Anticommutation bounds for Ising bonds with mixed axes in a field on a ring of 9 with second-neighbour bonds

With Pauli matrices X, Y, Z on 9 sites, H is the sum of
3XᵢXⱼ on i–j = 1–3, 1–8, 2–4, 2–9, 3–5, 4–5, 4–6, 5–6, 5–7, 6–7, 6–8, 7–8, 7–9
3ZᵢZⱼ on i–j = 1–2, 1–9, 2–3, 3–4, 8–9
−Zᵢ on every site
Bound its lowest eigenvalue E₀.

Bounds, including those on the stars' eigenvalues, are rounded outwards (lower ones down, upper ones up). Percentages come from the printed bounds.

The 27 terms alone give E₀ ≥ −18×3 − 9×1 = −63. If strings P anticommute in pairs, (Σ cP)² = Σ c². Split H into such groups, and add up their minima:
  3X₁X₃ + 3Z₁Z₉ ≥ −√18
  3X₁X₈ − Z₁ ≥ −√10
  3X₂X₄ + 3Z₁Z₂ ≥ −√18
  3X₂X₉ + 3Z₂Z₃ ≥ −√18
  3X₃X₅ − Z₃ ≥ −√10
  3X₄X₅ + 3Z₃Z₄ ≥ −√18
  3X₄X₆ − Z₄ ≥ −√10
  3X₅X₆ − Z₅ ≥ −√10
  3X₅X₇ − Z₇ ≥ −√10
  3X₆X₇ − Z₆ ≥ −√10
  3X₆X₈ + 3Z₈Z₉ ≥ −√18
  3X₇X₈ − Z₈ ≥ −√10
  3X₇X₉ − Z₉ ≥ −√10
  −Z₂ ≥ −1
So E₀ ≥ −5×√18 − 8×√10 − 1 ≥ −47.512.

Halving some terms between two groups does better:
  1.5X₁X₃ − Z₁ ≥ −√3.25
  1.5X₁X₃ − Z₃ ≥ −√3.25
  3X₁X₈ + 3Z₁Z₂ ≥ −√18
  1.5X₂X₄ − Z₂ ≥ −√3.25
  1.5X₂X₄ − Z₄ ≥ −√3.25
  3X₂X₉ + 1.5Z₁Z₉ ≥ −√11.25
  3X₃X₅ + 3Z₂Z₃ ≥ −√18
  3X₄X₅ + 1.5Z₃Z₄ ≥ −√11.25
  3X₄X₆ + 1.5Z₃Z₄ ≥ −√11.25
  3X₅X₆ − Z₅ ≥ −√10
  3X₅X₇ − Z₇ ≥ −√10
  3X₆X₇ − Z₆ ≥ −√10
  1.5X₆X₈ + 1.5Z₈Z₉ ≥ −√4.5
  1.5X₆X₈ − Z₈ ≥ −√3.25
  3X₇X₈ + 1.5Z₈Z₉ ≥ −√11.25
  1.5X₇X₉ + 1.5Z₁Z₉ ≥ −√4.5
  1.5X₇X₉ − Z₉ ≥ −√3.25
So E₀ ≥ −6×√3.25 − 2×√18 − 4×√11.25 − 3×√10 − 2×√4.5 ≥ −46.448.

Or split H into stars, each with the field on a site and half of each of its bonds. Their lowest eigenvalues are at least −5.001 for {1,2,3,9}, −5.148 for {4,8} and −6.083 for {5,6,7}, so E₀ ≥ −48.549.

From above, take a stabilizer state with Z₂ = Z₄ = +1 and X₁X₈ = X₅X₆ = X₅X₇ = X₆X₈ = X₇X₉ = Z₂Z₃ = −1. Then X₇X₈ = X₅X₆·X₅X₇·X₆X₈ = −1, Z₃Z₄ = Z₂Z₃·Z₂·Z₄ = −1, X₆X₇ = X₅X₆·X₅X₇ = +1 (frustrated) and Z₃ = Z₂Z₃·Z₂ = −1 (frustrated). The other 15 terms average 0, as each anticommutes with one of these (X₁X₃ with Z₂Z₃, X₂X₄ with Z₂, X₂X₉ with Z₂, X₃X₅ with Z₂Z₃, X₄X₅ with Z₄, X₄X₆ with Z₄, Z₁Z₂ with X₁X₈, Z₁Z₉ with X₁X₈, …). So E₀ ≤ −8×3 − 2×1 + 1 + 3 = −22.

Diagonalization certifies −27.00992 ≤ E₀ ≤ −27.00991. Relative to that upper bound, the groups are 72% off, the stars 80% and the stabilizer state 19%. A moment bound minimizes ⟨H⟩ requiring only ⟨O†O⟩ ≥ 0, for O in the span of 1 and:
  the 27 single Paulis (65 moments after symmetry): E₀ ≥ −41.034, 52% off
  the 27 terms, knowing only which anticommute (Lovász): E₀ ≥ −46.113, 71% off
  the terms, with their true products (155 moments): E₀ ≥ −34.089, 26% off
  + all strings on a site or bond (1325 moments, 1 s): E₀ ≥ −28.588, 5.8% off
  + products of touching terms (1637 moments, 3 s): E₀ ≥ −27.419, 1.5% off
  + products of any two terms (4112 moments, 55 s): E₀ ≥ −27.0119, 0.0074% off

Uncertified means of each type of term:
term | Lovász | last relaxation | a ground state
XX | −0.849 | −0.400 | −0.400
ZZ | −0.573 | −0.627 | −0.627
Z | 0.489 | 0.225 | 0.225